Moment hierarchy for a compass-type model on the J₁–J₂ pyrochlore lattice, K = (−1, −0.5)

Spins 1/2 with Pauli matrices σ = (X, Y, Z) sit on the infinite J₁–J₂ pyrochlore lattice. Its 3D cell has four sites (A1 to A4), and A2(−1,0,0) is A2 shifted by (−1,0,0) cells. Each cell's 36 bonds form two symmetry classes:
class 1, K₁ = −1: x-bonds A1–A2, A1–A2(−1,0,0), A1–A3, A1–A3(0,0,−1), A1–A4, A1–A4(0,1,0), A2–A3(1,0,0), A2–A3(0,0,−1), A2–A4(1,0,0), A2–A4(0,1,0), A3–A4, A3–A4(0,1,1) (first neighbours, making a connected net)
class 2, K₂ = −0.5: y-bonds A1–A2(0,−1,0), A1–A2(0,0,1), A1–A2(−1,1,0), A1–A2(−1,0,−1), A1–A3(1,0,0), A1–A3(0,1,0), A1–A3(−1,0,−1), A1–A3(0,−1,−1), A1–A4(1,0,0), A1–A4(0,0,−1), A1–A4(−1,1,0), A1–A4(0,1,1), A2–A3, A2–A3(0,1,0), A2–A3(1,0,−1), A2–A3(1,−1,−1), A2–A4, A2–A4(0,0,−1), A2–A4(1,1,0), A2–A4(1,1,1), A3–A4(0,1,0), A3–A4(0,0,1), A3–A4(−1,1,0), A3–A4(1,0,1) (second neighbours, making a connected net)
H = Σ K σᵞᵢσᵞⱼ counts each bond once. Here γ is the bond's own axis. Bound the ground-state energy per site, e.

Bounds and proved ranges are rounded outwards (lower ends down, upper ends up). Gaps and percentages come from the printed numbers.

Let k₁, k₂ be the means of ⟨σᵞσᵞ⟩ over each class. Then e = −3k₁ − 3k₂. Squares give a first bound. Products are symmetrized, so that anticommuting strings cancel, and a string outside H is bounded by ±1.
Call A1 site 0 and A2, A3, A4, A2(−1,0,0), A3(0,0,−1), A4(0,1,0), A2(0,−1,0), A2(0,0,1), A3(1,0,0), A3(0,1,0), A4(1,0,0), A4(0,0,−1), A2(−1,1,0), A2(−1,0,−1), A3(−1,0,−1), A3(0,−1,−1), A4(−1,1,0), A4(0,1,1) sites 1 to 18, with T₁ = X₀X₁+X₀X₂+X₀X₃+X₀X₄+X₀X₅+X₀X₆ and T₂ = Y₀Y₇+Y₀Y₈+Y₀Y₉+Y₀Y₁₀+Y₀Y₁₁+Y₀Y₁₂+Y₀Y₁₃+Y₀Y₁₄+Y₀Y₁₅+Y₀Y₁₆+Y₀Y₁₇+Y₀Y₁₈. For V = −7.78 + T₁ + 0.45 T₂,
  0 ≤ V² = 60.5284 − 15.56 T₁ − 7.002 T₂ + T₁² + 0.9 T₁T₂ + 0.2025 T₂².
On average T₁ = 6k₁, T₂ = 12k₂, T₁² ≤ 24 + 12k₁, T₁T₂ = 0 and T₂² ≤ 132 + 12k₂, so −81.36 k₁ − 81.594 k₂ ≥ −111.2584.
Multiplying by 0.03677 gives e ≥ −4.09098 + R, with the remainder R = −0.0084 k₁ + 0.00022 k₂ (rounded away from zero). Since k₁ ≤ 1 and k₂ ≥ −1, R ≥ −0.00862. So e ≥ −4.0996.

Any state bounds e from above. These repeat a unit along the given cell vectors, perhaps with commuting or disjoint gates on top, so that interval arithmetic can evaluate them on the infinite lattice.
optimized unit | repeated by | e ≤
four unentangled spins | (1,0,0) (0,1,0) (0,0,1) | −3 + 10⁻⁶
four spins with 36 commuting gates exp(−iθSᶻSᶻ), one a bond, in local axes | (1,0,0) (0,1,0) (0,0,1) | −3.0648
one 16-site cluster | (1,1,1) (1,−1,1) (1,−1,−1) | −3.0948
one 16-site cluster joined by three 4-site gates | (1,1,1) (1,−1,1) (1,−1,−1) | −3.1502

The matrix ⟨P†Q⟩ over any list of operators is positive semidefinite in every state. A ground state averaged over symmetries keeps its energy, so entries can be equated under translations and 48 point operations, and many vanish or coincide by spin symmetries and time reversal. Optimizing over the remaining entries, or moments, is a semidefinite program, whose dual certificate is verified in interval arithmetic. The list is centred on A1, with 1 included, and reach is the sum of an operator's sites' distances from the centre, in bonds. For example, with A1, A2, A2(0,−1,0), A3 as sites 0 to 3, the matrix's real part includes
P \ Q | X₀ | X₁ | X₃ | iZ₀Y₂
X₀ | 1 | k₁ | k₁ | k₂
X₁ | k₁ | 1 | ⟨X₁X₃⟩ | 0
X₃ | k₁ | ⟨X₁X₃⟩ | 1 | 0
iZ₀Y₂ | k₂ | 0 | 0 | 1

rung | operators added (how many) | moments | e ≥ | relative gap to −3.1502 | uncertified k₁, k₂ | seconds
1 | X, Y, Z to reach 1 (57); H's own bond strings to reach 1 (18) | 30 | −3.7474 | 19% | 0.65, 0.60 | <0.1
2 | X, Y, Z to reach 2 (309); H's own bond strings to reach 2 (66) | 276 | −3.7474 | 19% | 0.65, 0.60 | 0.3
3 | other Pauli strings on bonds to reach 1 (144) | 397 | −3.1928 | 1.4% | 0.24, 0.83 | 0.6
4 | other Pauli strings on bonds to reach 2 (528) | 2004 | −3.1911 | 1.3% | 0.24, 0.82 | 6

Starting from rung 3's −3.1928, each group of operators is either dropped or extended by one shell, and the extensions' gains were used to choose rung 4:
operators | e ≥ if dropped | next reach (how many) | moments | e ≥ if extended
X, Y, Z | −3.2633 | not run | – | –
H's own bond strings | −3.1928 | 3 (276) | 1454 | −3.1928
other Pauli strings on bonds | −3.7474 | 2 (528) | 2004 | −3.1911
Dropping other Pauli strings on bonds costs most, 0.5546 or 1302% of that rung's gap. Of the extensions that were run, that of other Pauli strings on bonds gains most, 0.0017 or 4.0% of that rung's gap.

Rung 4 raises the −4.0996 worked out above to −3.1911, with a separate certificate that isn't printed. So −3.1911 ≤ e ≤ −3.1502, which is 0.1502 to 0.1911 below the unentangled state's −3. Minimizing and maximizing a mean under rung 3 and e ≤ −3.1502 bounds it too.
symmetry-averaged mean | rung 4, uncertified | best trial state | proved range
k₁ | 0.242 | 0.110 | 0.079 to 0.705
k₂ | 0.822 | 0.940 | 0.345 to 0.971

At other values of K₂, rung 3 and a state with commuting gates, its repeating unit and angles chosen afresh for each row, give these bounds, beside the rung's uncertified means:
K₂ | e ≥ | e ≤ | relative gap | k₁ | k₂
−1.1 | −6.6677 | −6.6615 | 0.093% | 0.05 | 0.99
−0.9 | −5.4850 | −5.4766 | 0.15% | 0.06 | 0.98
−0.7 | −4.3148 | −4.3016 | 0.31% | 0.09 | 0.97
−0.3 | −3.0275 | −3.0230 | 0.15% | 0.99 | 0.03
−0.1 | −3.0029 | −3.0025 | 0.013% | 1.00 | 0.01
0.3 | −3.0253 | −3.0219 | 0.11% | 0.99 | −0.03